Raising a lower bound with many small moment matrices: 8 electrons in 6 orbitals of fluoramine

Fluoramine (FH₂N, SMILES NF). Bond lengths in Å: N–F 1.40; N–H3 1.02. We keep 8 electrons in 6 localized RHF/cc-pVDZ orbitals, and freeze the other 10. Filled in the mean field: 1 = σ(N–F), 2 = σ(N–H3), 3 = p(F), 4 = sp(N). Empty: 5 = σ*(N–F), 6 = σ*(N–H3).

Let a_p and b_p remove an up and a down electron from orbital p, and E_pq = a_p†a_q + b_p†b_q. Then H = Σ h_pq E_pq + ½ Σ (pq|rs) (E_pq E_rs − δ_qr E_ps) is defined by these rounded integrals, with h_pq = h_qp and (pq|rs) = (qp|rs) = (rs|pq). Any others are set to zero. That can drop small repulsion integrals, apart from their mean field, which we add to h. With that and the rounding, this H is only a model of the active space. Energies are in millihartree.
h11 = −4921, h22 = −4163, h33 = −4158, h44 = −3920, h55 = −4045, h66 = −3008, h12 = −194, h13 = 30, h14 = −138, h15 = 62, h16 = 6, h23 = 54, h24 = −181, h25 = −139, h26 = −580, h36 = −27, h45 = −121, h46 = −22, h56 = −40
(11|11) = 830, (11|22) = 438, (11|33) = 701, (11|44) = 467, (11|55) = 710, (11|66) = 406, (22|22) = 788, (22|33) = 311, (22|44) = 534, (22|55) = 511, (22|66) = 679, (33|33) = 903, (33|44) = 322, (33|55) = 582, (33|66) = 294, (44|44) = 768, (44|55) = 562, (44|66) = 501, (55|55) = 709, (55|66) = 473, (66|66) = 653
(12|12) = 16, (13|13) = 48, (14|14) = 19, (15|15) = 211, (16|16) = 12, (24|24) = 35, (25|25) = 32, (26|26) = 167, (35|35) = 24, (45|45) = 47, (46|46) = 32, (56|56) = 24
(11|12) = 32, (11|14) = 17, (11|15) = −110, (11|25) = 40, (11|26) = 93, (11|45) = 49, (11|46) = −16, (11|56) = 24, (22|13) = −15, (22|15) = 116, (22|16) = 24, (22|24) = 15, (22|26) = 58, (22|45) = −21, (22|46) = 35, (33|12) = 15, (33|15) = −217, (33|16) = −20, (33|25) = 29, (33|26) = 39, (33|36) = 27, (33|45) = 39, (33|56) = 23, (44|14) = 19, (44|15) = 134, (44|24) = 38, (44|26) = 141, (44|56) = −26, (55|12) = 22, (55|14) = 14, (55|25) = 23, (55|26) = 131, (55|45) = 30, (66|15) = 103, (66|16) = 20, (66|26) = 14, (66|36) = −12, (66|46) = 27
(12|25) = 21, (12|26) = 13, (12|56) = 15, (13|35) = −30, (14|15) = 13, (14|45) = 27, (15|16) = 14, (15|26) = 51, (15|36) = −14, (15|56) = −12, (16|25) = 13, (16|56) = 13, (24|26) = 16, (24|46) = 24, (25|45) = 14, (25|56) = 24

E₀ is the lowest energy of this finite-basis H for 8 electrons with total spin 0. ⟨H⟩ is linear in the moments γ_pq = ⟨E_pq⟩ and Γ(pq|rs) = ⟨E_pq E_rs⟩ − δ_qr γ_ps, the spin-free one- and two-electron reduced density matrices (RDMs). As H is real, we can take the state to be real, with γ_pq = γ_qp and Γ(pq|rs) = Γ(rs|pq) = Γ(qp|sr). Minimizing ⟨H⟩ over all values of the moments that meet a chosen set of necessary conditions is a semidefinite program, and gives a lower bound (the variational 2-RDM method, or bootstrap).

Our operators are the excitations E_pq, the triplet excitations M_pq = √6 b_p†a_q, the singlet pairs S_pq = b_q a_p + b_p a_q, the triplet pairs T_pq = √6 a_q a_p, the hole pairs S† and T†, and c_p = √2 a_p and c†. The square roots only clear fractions. Averaging a state over all directions of its spin leaves γ and Γ unchanged, so we always do so, for trial states too. Then γ and Γ determine the averages of our operators' products. Normal ordering gives
⟨S_pq†S_rs⟩ = Γ(pr|qs) + Γ(ps|qr)
⟨T_pq†T_rs⟩ = Γ(pr|qs) − Γ(ps|qr)
For holes, add 2δ_pq w_rs + 2δ_rs w_pq − δ_ps w_rq − δ_rq w_ps to each Γ(pq|rs), where w = δ − γ.

The N-representability conditions that we impose are:
- Sum rules, two for the number of electrons and one for the total spin: Σ γ_pp = 8, Σ_r Γ(pq|rr) = 7γ_pq and Σ_r Γ(pr|rq) = −2γ_pq.
- Box bounds: 0 ≤ γ_pp ≤ 2, 0 ≤ Γ(pp|qq) ≤ 4, and any other γ is within ±1 and Γ within ±2.
- ⟨A†A⟩ ≥ 0 for each single operator A above.
- The square O†O has ⟨O†O⟩ ≥ 0 for every real combination O of the operators in a chosen basis, so that their moment matrix ⟨A†B⟩ is positive semidefinite. It has a block for each type of operator, and the constant 1 counts as type E. Complete blocks give the P (S, T), Q (S†, T†) and G (E, M) conditions.

This H is small enough to diagonalize, so we do that first. To make a trial state, we take the main kets of the exact lowest state, and optimize and round their amplitudes. This trial state, which we don't normalize, gives an upper bound. In its kets, pq creates the singlet pair a_p†b_q† + a_q†b_p†, and pp creates a_p†b_p†.
ψ = 200|11 22 33 44⟩ − 24|22 33 44 55⟩ − 18|11 33 44 66⟩ − 7|11 22 33 55⟩ − 4|11 22 33 66⟩ − 4|15 26 33 44⟩ − 3|11 22 44 55⟩ − 3|11 33 44 55⟩ + 3|15 22 33 44⟩ − 2|11 24 33 66⟩ − 2|12 33 44 55⟩ − 2|14 22 33 55⟩ − 2|16 25 33 44⟩ + 2|33 44 55 66⟩ + |15 22 36 44⟩ − |22 33 44 56⟩
Its energy is U ≈ −20225.476, and its correlation energy, counted from its first ket, is 46. The orbitals hold 1.97, 1.98, 2.00, 2.00, 0.03 and 0.02 electrons. By the gap we mean U minus the lower bound, and by a gain or loss a rise or fall of the lower bound. We also solve with complete blocks beforehand, and use that bound and E₀ to judge our progress and decide when to stop.

We start with these operators in the basis:
Complete blocks: E, M, S
The bound is then −20237.36.

Small matrices are cheaper than large ones, so instead of enlarging that basis we now choose small sets of operators of one type, and require each set's own moment matrix to be positive semidefinite. Sets may overlap. A step can start a new set, extend one, or merge two, and its cost is the number of new entries below the diagonal. At each step we look for moves that would rule out the current minimizer, and shortlist them by cheap estimates that use ψ. We try each candidate by solving again, and keep the one that gains most for its cost. Those that we show or work through are picked afterwards: the best of each sort of move, and a random sample of the others. Choices are made before rounding, and ties or very near ties are broken arbitrarily. Gains, losses and computed bounds follow from the rounded gaps, so a very small gain or loss shows as zero. Moments, matrix entries, weights and other diagnostics are each rounded from unrounded values, so they can disagree in the last digits, or show as zero when small. Numbers are computed in floating point unless they are called proved. Proved bounds are rounded outwards, and the windows between them come from the printed numbers, as do percentages. By the minimizer we mean the optimal moments, taken near their analytic centre if they aren't unique.

Steps 1 to 3, showing only what we keep:
step | gap | choice | cost | gain
1 | 11.88 | start {S11†, S55†} | 1 | 1.29
2 | 10.59 | add S44† to {S11†, S55†} | 2 | 1.32
3 | 9.27 | start {S33†, S55†} | 1 | 0.52

The dual solution is a certificate: it writes ⟨H⟩ as the bound plus nonnegative terms, such as weighted squares. A term's slack is its value in ψ, so the slacks add up to the gap and show where the bound, or ψ, falls short. In a tight certificate, an operator's square can therefore have a large weight only if the operator nearly annihilates ψ. A certificate's split into squares isn't unique, so squares that we quote in different places can come from different splits.

Step 4. The gap is 8.75. We try 19 candidates, and show 8.
Terms with most slack, taking at most one from each block: the square of E56 − 0.95 E44 − 0.61 E66 + 2.74 + … with weight 66 has 1.7; the square of S66 + 0.65 S55 + 0.15 S15 + 0.14 S22 + … with weight 74 has 1.2.
The minimizer has Γ(25|25) = −0.11 (−0.03 in ψ; coefficient 32 in ⟨H⟩, counting every term with this moment) and Γ(26|26) = −0.199 (−0.178 in ψ; coefficient 167 in ⟨H⟩). For A = S22†, B = S66† and C = S55†,
⟨A†A⟩ = 4 − 4γ22 + 2Γ(22|22) = 0.034
⟨A†B⟩ = 2Γ(26|26) = −0.40, ⟨B†B⟩ = 4 − 4γ66 + 2Γ(66|66) = 3.94
⟨A†C⟩ = 2Γ(25|25) = −0.22, ⟨B†C⟩ = 2Γ(56|56) = 0.03, ⟨C†C⟩ = 4 − 4γ55 + 2Γ(55|55) = 3.90
So O = A + 0.1B + 0.05C has ⟨O†O⟩ = −0.019, against 0.0054 in ψ.
candidate | a violated O | ⟨O†O⟩ | in ψ | cost | gain
merge {S11†, S44†, S55†} and {S33†, S55†} | S11† + S33† + 0.2 S55† | −0.066 | 0.017 | 2 | 0.67
add S24† to {S11†, S44†, S55†} | S11† + 0.8 S24† + 0.14 S55† | −0.021 | 0.0021 | 3 | 0.30
add S33† to {S11†, S44†, S55†} | S11† + S33† + 0.2 S55† | −0.066 | 0.017 | 3 | 0.67
add S11† to {S33†, S55†} | S11† + S33† + 0.2 S55† | −0.066 | 0.017 | 2 | 0.65
start {S15†, S33†} | S15† − S33† | −0.017 | 0.0020 | 1 | 0.12
start {S22†, S55†, S66†} | S22† + 0.1 S66† + 0.05 S55† | −0.019 | 0.0054 | 3 | 0.84
start {S22†, S66†} | S22† + 0.1 S66† | −0.0058 | 0.0014 | 1 | 0.13
start {T15†, T26†} | T15† + T26† | −0.015 | 0.0020 | 1 | 0.21
We merge {S11†, S44†, S55†} and {S33†, S55†}.

Step 5. The gap is 8.08. We try 18 candidates, and show 5.
Slack in each block or other part of the certificate, leaving out any that rounds to zero: single operators 0.2, E 4.4, M 2.1, S 1.2, S† 0.2.
The off-diagonal moments that lower the minimizer's energy most, relative to ψ, are Γ(26|44) = −0.024 (−0.002 in ψ; coefficient 282 in ⟨H⟩), Γ(11|26) = −0.022 (−0.001 in ψ; coefficient 186 in ⟨H⟩) and Γ(26|26) = −0.198 (−0.178 in ψ; coefficient 167 in ⟨H⟩).
The minimizer has γ55 = 0.045 (0.034 in ψ). For A = T15† and B = T14†,
⟨A†A⟩ = 6 − 3γ11 − 3γ55 + Γ(11|55) − Γ(15|51) = 0
⟨A†B⟩ = −3γ45 + Γ(11|45) − Γ(14|51) = −0.0051, ⟨B†B⟩ = 6 − 3γ11 − 3γ44 + Γ(11|44) − Γ(14|41) = 0.004
So O = A + 0.7B has ⟨O†O⟩ = −0.0052, against 0.00073 in ψ.
candidate | a violated O | ⟨O†O⟩ | in ψ | cost | gain
add S15† to {S11†, S33†, S44†, S55†} | S15† − S33† | −0.029 | 0.0020 | 4 | 0.49
add S24† to {S11†, S33†, S44†, S55†} | S11† + 0.8 S24† + 0.14 S55† | −0.023 | 0.0021 | 4 | 0.29
start {S22†, S55†, S66†} | S22† + 0.1 S66† + 0.06 S55† | −0.019 | 0.0086 | 3 | 0.98
start {T14†, T15†} | T15† + 0.7 T14† | −0.0052 | 0.00073 | 1 | 0.12
start {T15†, T16†, T26†} | T26† + 0.9 T15† + 0.2 T16† | −0.019 | 0.0015 | 3 | 0.49
We start {S22†, S55†, S66†}.

Step 6. The gap is 7.10. We try 20 candidates, and show 5.
candidate | a violated O | ⟨O†O⟩ | in ψ | cost | gain
merge {S11†, S33†, S44†, S55†} and {S22†, S55†, S66†} | S44† + 0.9 S22† + 0.1 S66† | −0.032 | 0.0093 | 6 | 1.09
add S24† to {S22†, S55†, S66†} | S22† + 0.8 S24† + 0.1 S66† + 0.06 S55† | −0.0073 | 0.0095 | 3 | 0.21
add S44† to {S22†, S55†, S66†} | S44† + 0.9 S22† + 0.1 S66† | −0.032 | 0.0093 | 3 | 0.89
start {S15†, S26†} | S26† + 0.7 S15† | −0.0048 | 0.0027 | 1 | 0.16
start {S44†, S55†, S66†} | S44† + 0.05 S55† + 0.05 S66† | −0.0089 | 0.0047 | 3 | 0.30
We add S44† to {S22†, S55†, S66†}.

Step 7. The gap is 6.21. We try 20 candidates, and show 5.
The minimizer has Γ(13|53) = 0.006 (0.000 in ψ; coefficient −60 in ⟨H⟩) and γ55 = 0.042 (0.034 in ψ). For A = S33† and B = S15†,
⟨A†A⟩ = 4 − 4γ33 + 2Γ(33|33) = 0.002
⟨A†B⟩ = 2Γ(13|53) = 0.011, ⟨B†B⟩ = 2 − γ11 − γ55 + Γ(11|55) + Γ(15|51) = 0.003
So O = A − 0.9B has ⟨O†O⟩ = −0.015, against 0.0016 in ψ.
candidate | a violated O | ⟨O†O⟩ | in ψ | cost | gain
add S15† to {S11†, S33†, S44†, S55†} | S33† − 0.9 S15† | −0.015 | 0.0016 | 4 | 0.16
add S24† to {S11†, S33†, S44†, S55†} | S24† + 0.9 S11† + 0.1 S55† | −0.035 | 0.0008 | 4 | 0.66
start {S11†, S24†, S55†} | S24† + 0.9 S11† + 0.1 S55† | −0.035 | 0.0008 | 3 | 0.48
start {T12†, T14†} | T14† − 0.8 T12† | −0.0054 | 0.00075 | 1 | 0.03
start {T25†, T45†} | T45† + 0.4 T25† | −0.0074 | 0.0058 | 1 | 0.17
We start {T25†, T45†}.

Step 8. The gap is 6.04. We try 18 candidates, and show 8.
Terms with most slack: the square of E66 + 0.97 E22 + 0.91 E44 − 3.36 + … with weight 56 has 1.2; the square of M45 + 0.64 M15 + 0.63 M25 − 0.62 M41 + … with weight 27 has 0.5; the square of S66 − 0.18 S26 + 0.14 S55 + 0.12 S15 + … with weight 70 has 0.31.
candidate | a violated O | ⟨O†O⟩ | in ψ | cost | gain
merge {S11†, S33†, S44†, S55†} and {S22†, S44†, S55†, S66†} | S11† + S22† + 0.15 S55† + 0.1 S66† | −0.028 | 0.0018 | 4 | 0.21
add S24† to {S11†, S33†, S44†, S55†} | S11† + S24† + 0.14 S55† | −0.037 | 0.0022 | 4 | 0.49
add S24† to {S22†, S44†, S55†, S66†} | S24† + 0.7 S44† + 0.06 S55† | −0.0082 | 0.0051 | 4 | 0.48
add T15† to {T25†, T45†} | T15† + 0.7 T45† | −0.0062 | 0.0022 | 2 | 0.25
start {S11†, S24†, S55†} | S11† + S24† + 0.14 S55† | −0.037 | 0.0022 | 3 | 0.34
start {S15†, S26†} | S26† + 0.8 S15† | −0.0055 | 0.0030 | 1 | 0.10
start {S15†, S26†, S33†} | S15† − 0.9 S33† + 0.6 S26† | −0.019 | 0.0019 | 3 | 0.18
start {T15†, T26†} | T15† + T26† | −0.012 | 0.0020 | 1 | 0.15
We start {T15†, T26†}.

Step 9. The gap is 5.89. We try 19 candidates, and show 6.
Slack by part: single operators 0.1, E 3.4, M 1.5, S 0.3, S† 0.3, T† 0.3.
The minimizer has γ55 = 0.041 (0.034 in ψ). For A = T15† and B = T45†,
⟨A†A⟩ = 6 − 3γ11 − 3γ55 + Γ(11|55) − Γ(15|51) = 0
⟨A†B⟩ = −3γ14 + Γ(14|55) − Γ(15|54) = −0.0057, ⟨B†B⟩ = 6 − 3γ44 − 3γ55 + Γ(44|55) − Γ(45|54) = 0.004
So O = A + 0.7B has ⟨O†O⟩ = −0.0060, against 0.0022 in ψ.
candidate | a violated O | ⟨O†O⟩ | in ψ | cost | gain
merge {T25†, T45†} and {T15†, T26†} | T15† + 0.7 T45† − 0.02 T26† | −0.0060 | 0.0022 | 4 | 0.23
add S15† to {S11†, S33†, S44†, S55†} | S33† − 0.9 S15† | −0.014 | 0.0016 | 4 | 0.14
add S66† to {S11†, S33†, S44†, S55†} | S11† + 0.9 S44† + 0.16 S55† + 0.05 S66† | −0.0060 | 0.0048 | 4 | 0.10
add S24† to {S22†, S44†, S55†, S66†} | S24† + 0.7 S44† + 0.06 S55† | −0.0083 | 0.0051 | 4 | 0.50
start {T15†, T45†} | T15† + 0.7 T45† | −0.0060 | 0.0022 | 1 | 0.10
start {T16†, T26†} | T26† + 0.1 T16† | −0.0013 | 0.0019 | 1 | 0.07
We add S24† to {S22†, S44†, S55†, S66†}.

Step 10. The gap is 5.39. We try 19 candidates, and show 6.
The minimizer has Γ(13|53) = 0.005 (0.000 in ψ; coefficient −60 in ⟨H⟩) and γ55 = 0.041 (0.034 in ψ). For A = S33† and B = S15†,
⟨A†A⟩ = 4 − 4γ33 + 2Γ(33|33) = 0.002
⟨A†B⟩ = 2Γ(13|53) = 0.010, ⟨B†B⟩ = 2 − γ11 − γ55 + Γ(11|55) + Γ(15|51) = 0.004
So O = A − 0.9B has ⟨O†O⟩ = −0.013, against 0.0016 in ψ.
candidate | a violated O | ⟨O†O⟩ | in ψ | cost | gain
merge {S11†, S33†, S44†, S55†} and {S22†, S24†, S44†, S55†, S66†} | S11† + 0.9 S22† + 0.3 S24† + 0.15 S55† + 0.1 S66† | −0.047 | 0.0035 | 6 | 0.49
merge {T25†, T45†} and {T15†, T26†} | T15† + 0.8 T45† − 0.2 T26† | −0.0060 | 0.0029 | 4 | 0.21
add S15† to {S11†, S33†, S44†, S55†} | S33† − 0.9 S15† | −0.013 | 0.0016 | 4 | 0.13
add T15† to {T25†, T45†} | T15† + 0.8 T45† | −0.0057 | 0.0026 | 2 | 0.20
start {S15†, S33†, S44†} | S33† − 0.9 S15† − 0.4 S44† | −0.017 | 0.0025 | 3 | 0.12
start {T15†, T16†, T25†} | T15† + 0.3 T25† + 0.2 T16† | −0.0039 | 0.0051 | 3 | 0.25
We add T15† to {T25†, T45†}.

Step 11. The gap is 5.19. We try 20 candidates, and show 6.
The minimizer has Γ(24|64) = −0.0031 (0.0000 in ψ; coefficient 48 in ⟨H⟩) and γ66 = 0.024 (0.018 in ψ). For A = S26†, B = S44† and C = S55†,
⟨A†A⟩ = 2 − γ22 − γ66 + Γ(22|66) + Γ(26|62) = 0.0012
⟨A†B⟩ = 2Γ(24|64) = −0.0062, ⟨B†B⟩ = 4 − 4γ44 + 2Γ(44|44) = 0.012
⟨A†C⟩ = 2Γ(25|65) = 0.00, ⟨B†C⟩ = 2Γ(45|45) = −0.18, ⟨C†C⟩ = 4 − 4γ55 + 2Γ(55|55) = 3.92
So O = A + 0.8B + 0.04C has ⟨O†O⟩ = −0.0063, against 0.0040 in ψ.
candidate | a violated O | ⟨O†O⟩ | in ψ | cost | gain
merge {S11†, S33†, S44†, S55†} and {S22†, S24†, S44†, S55†, S66†} | S11† + S22† + 0.2 S24† + 0.2 S55† + 0.1 S66† | −0.052 | 0.018 | 6 | 0.49
add S15† to {S11†, S33†, S44†, S55†} | S33† − 0.9 S15† | −0.011 | 0.0016 | 4 | 0.10
add S11† to {S22†, S24†, S44†, S55†, S66†} | S11† + S22† + 0.1 S55† + 0.1 S66† | −0.048 | 0.0055 | 5 | 0.47
add S26† to {S22†, S24†, S44†, S55†, S66†} | S26† + 0.8 S44† + 0.04 S55† | −0.0063 | 0.0040 | 5 | 0.11
start {T13†, T56†} | T13† − 0.01 T56† | −0.00088 | 0.00015 | 1 | 0.07
start {T26†, T36†} | T26† − 0.7 T36† | −0.0020 | 0.0031 | 1 | 0.04
We add S11† to {S22†, S24†, S44†, S55†, S66†}.

Step 12. The gap is 4.72. We try 20 candidates, and show 7.
The minimizer has Γ(13|53) = 0.005 (0.000 in ψ; coefficient −60 in ⟨H⟩) and γ55 = 0.040 (0.034 in ψ). For A = S15†, B = S33† and C = S24†,
⟨A†A⟩ = 2 − γ11 − γ55 + Γ(11|55) + Γ(15|51) = 0.004
⟨A†B⟩ = 2Γ(13|53) = 0.009, ⟨B†B⟩ = 4 − 4γ33 + 2Γ(33|33) = 0.002
⟨A†C⟩ = Γ(12|54) + Γ(14|52) = 0.005, ⟨B†C⟩ = 2Γ(23|43) = −0.001, ⟨C†C⟩ = 2 − γ22 − γ44 + Γ(22|44) + Γ(24|42) = 0.002
So O = A − B − 0.6C has ⟨O†O⟩ = −0.018, against 0.0021 in ψ.
candidate | a violated O | ⟨O†O⟩ | in ψ | cost | gain
add S15† to {S11†, S33†, S44†, S55†} | S33† − 0.9 S15† | −0.012 | 0.0016 | 4 | 0.15
add T16† to {T15†, T26†} | T15† + 0.9 T26† + 0.2 T16† | −0.0036 | 0.0014 | 2 | 0.17
start {S15†, S24†} | S24† − 0.9 S15† | −0.0040 | 0.0027 | 1 | 0.01
start {S15†, S24†, S33†} | S15† − S33† − 0.6 S24† | −0.018 | 0.0021 | 3 | 0.11
start {S15†, S26†} | S26† + 0.8 S15† | −0.0045 | 0.0030 | 1 | 0.08
start {S15†, S33†} | S33† − 0.9 S15† | −0.012 | 0.0016 | 1 | 0.07
start {T13†, T26†} | T13† + T26† | −0.0042 | 0.0026 | 1 | 0.01
We add T16† to {T15†, T26†}.

Step 13. The gap is 4.55. We try 19 candidates, and show 7.
The minimizer has Γ(24|64) = −0.0035 (0.0000 in ψ; coefficient 48 in ⟨H⟩) and γ66 = 0.023 (0.018 in ψ). For A = S26†, B = S44† and C = S55†,
⟨A†A⟩ = 2 − γ22 − γ66 + Γ(22|66) + Γ(26|62) = 0.002
⟨A†B⟩ = 2Γ(24|64) = −0.0070, ⟨B†B⟩ = 4 − 4γ44 + 2Γ(44|44) = 0.011
⟨A†C⟩ = 2Γ(25|65) = 0.00, ⟨B†C⟩ = 2Γ(45|45) = −0.18, ⟨C†C⟩ = 4 − 4γ55 + 2Γ(55|55) = 3.92
So O = A + 0.9B + 0.04C has ⟨O†O⟩ = −0.0084, against 0.0040 in ψ.
candidate | a violated O | ⟨O†O⟩ | in ψ | cost | gain
merge {T15†, T25†, T45†} and {T15†, T16†, T26†} | T15† + 0.2 T16† + 0.2 T25† + 0.1 T26† | −0.0014 | 0.0031 | 4 | 0.15
add S26† to {S11†, S33†, S44†, S55†} | S26† + 0.9 S44† + 0.04 S55† | −0.0084 | 0.0040 | 4 | 0.07
add T16† to {T15†, T25†, T45†} | T15† + 0.2 T16† + 0.2 T25† | −0.0013 | 0.0034 | 3 | 0.14
start {S13†, S56†} | S13† − 0.01 S56† | −0.00031 | 0.000049 | 1 | 0.03
start {S15†, S24†, S33†} | S15† − S33† − 0.6 S24† | −0.021 | 0.0021 | 3 | 0.12
start {S15†, S33†} | S33† − 0.9 S15† | −0.014 | 0.0016 | 1 | 0.08
start {T13†, T56†} | T13† − 0.01 T56† | −0.00090 | 0.00015 | 1 | 0.08
We start {S15†, S33†}.

Step 14. The gap is 4.47. We try 21 candidates, and show 7.
Terms with most slack: the square of E15 − 0.97 E56 + 0.75 E44 − 2.43 + … with weight 44 has 0.8; the square of M42 + 0.76 M22 + 0.74 M44 + 0.61 M24 + … with weight 14 has 0.31; the square of S22† + 0.99 S44† + 0.79 S24† + 0.34 S11† + … with weight 54 has 0.24.
candidate | a violated O | ⟨O†O⟩ | in ψ | cost | gain
merge {S11†, S33†, S44†, S55†} and {S15†, S33†} | S15† + 0.9 S44† − 0.4 S11† | −0.0044 | 0.0034 | 3 | 0.09
merge {T15†, T25†, T45†} and {T15†, T16†, T26†} | T15† + 0.2 T16† + 0.2 T25† + 0.1 T26† | −0.0014 | 0.0031 | 4 | 0.15
add T16† to {T15†, T25†, T45†} | T15† + 0.2 T16† + 0.2 T25† | −0.0013 | 0.0034 | 3 | 0.15
start {S15†, S24†, S26†} | S15† − 0.8 S24† + 0.8 S26† | −0.0093 | 0.0034 | 3 | 0.08
start {S26†, S44†} | S26† + 0.5 S44† | −0.0019 | 0.0040 | 1 | 0.02
start {T13†, T56†} | T13† − 0.01 T56† | −0.00088 | 0.00015 | 1 | 0.09
start {T16†, T35†} | T35† − 0.1 T16† | −0.00078 | 0.00034 | 1 | 0.04
We start {T13†, T56†}.

Steps 15 to 17, showing only what we keep:
step | gap | choice | cost | gain
15 | 4.38 | start {S13†, S35†} | 1 | 0.07
16 | 4.31 | start {T13†, T35†} | 1 | 0.06
17 | 4.25 | start {S15†, S26†} | 1 | 0.06

We stop here to keep the program small. We end with 9 sets and 32 entries, for which the bound is −20229.67 and the gap is 4.19:
set | loss if removed
S11†, S33†, S44†, S55† | 1.25
S11†, S22†, S24†, S44†, S55†, S66† | 2.64
S15†, S33† | 0.12
S13†, S35† | 0.10
S15†, S26† | 0.06
T15†, T25†, T45† | 0.14
T15†, T16†, T26† | 0.25
T13†, T56† | 0.08
T13†, T35† | 0.07
Merging all the sets of each type would take 83 entries and leave a gap of 3.56.

Completing every block, which gives all of P, Q and G, would leave a gap of 2.947. Adding the T1 and T2 conditions as well, ⟨O†O + OO†⟩ ≥ 0 for every cubic O, would leave 0.695.

The sum-of-squares certificate for the conditions that we chose, rounded to rational numbers and verified in exact arithmetic, proves E₀ ≥ −20229.67. These are some of its main squares:
weight | operator | slack
433 | E15 + 0.31 E22 + 0.31 E66 − 1.18 + … | 0.37
404 | E26 + 0.17 E55 + 0.14 E11 − 0.5 + … | 0.37
97 | E22 + 0.94 E66 − 0.52 E45 − 1.81 + … | 0.35
86 | M15 + 0.33 M11 + 0.21 M26 − 0.13 M22 + … | 0.16
81 | S22† + 0.42 S44† + 0.37 S24† + 0.17 S11† + … | 0.14
61 | S11† + 0.35 S44† + 0.14 S55† + 0.14 S24† + … | 0.02
The sum E22 + E66 counts the electrons in σ(N–H3) and σ*(N–H3) together, and that number fluctuates much less than its parts: its variance is 0.0030 in ψ, against 0.034 for E22 alone.
The sum E11 + E55 counts the electrons in σ(N–F) and σ*(N–F) together, and that number fluctuates much less than its parts: its variance is 0.0069 in ψ, against 0.065 for E55 alone.
The sum E22 + E66 counts the electrons in σ(N–H3) and σ*(N–H3) together, and that number fluctuates much less than its parts: its variance is 0.0030 in ψ, against 0.035 for E66 alone.

With the trial state, we have proved −20229.67 ≤ E₀ ≤ −20225.47, a window of 4.20, or 9.1% of ψ's correlation energy. Our earlier diagonalization gave E₀ ≈ −20226.16, so the lower bound is off by 3.51 and the upper by 0.69.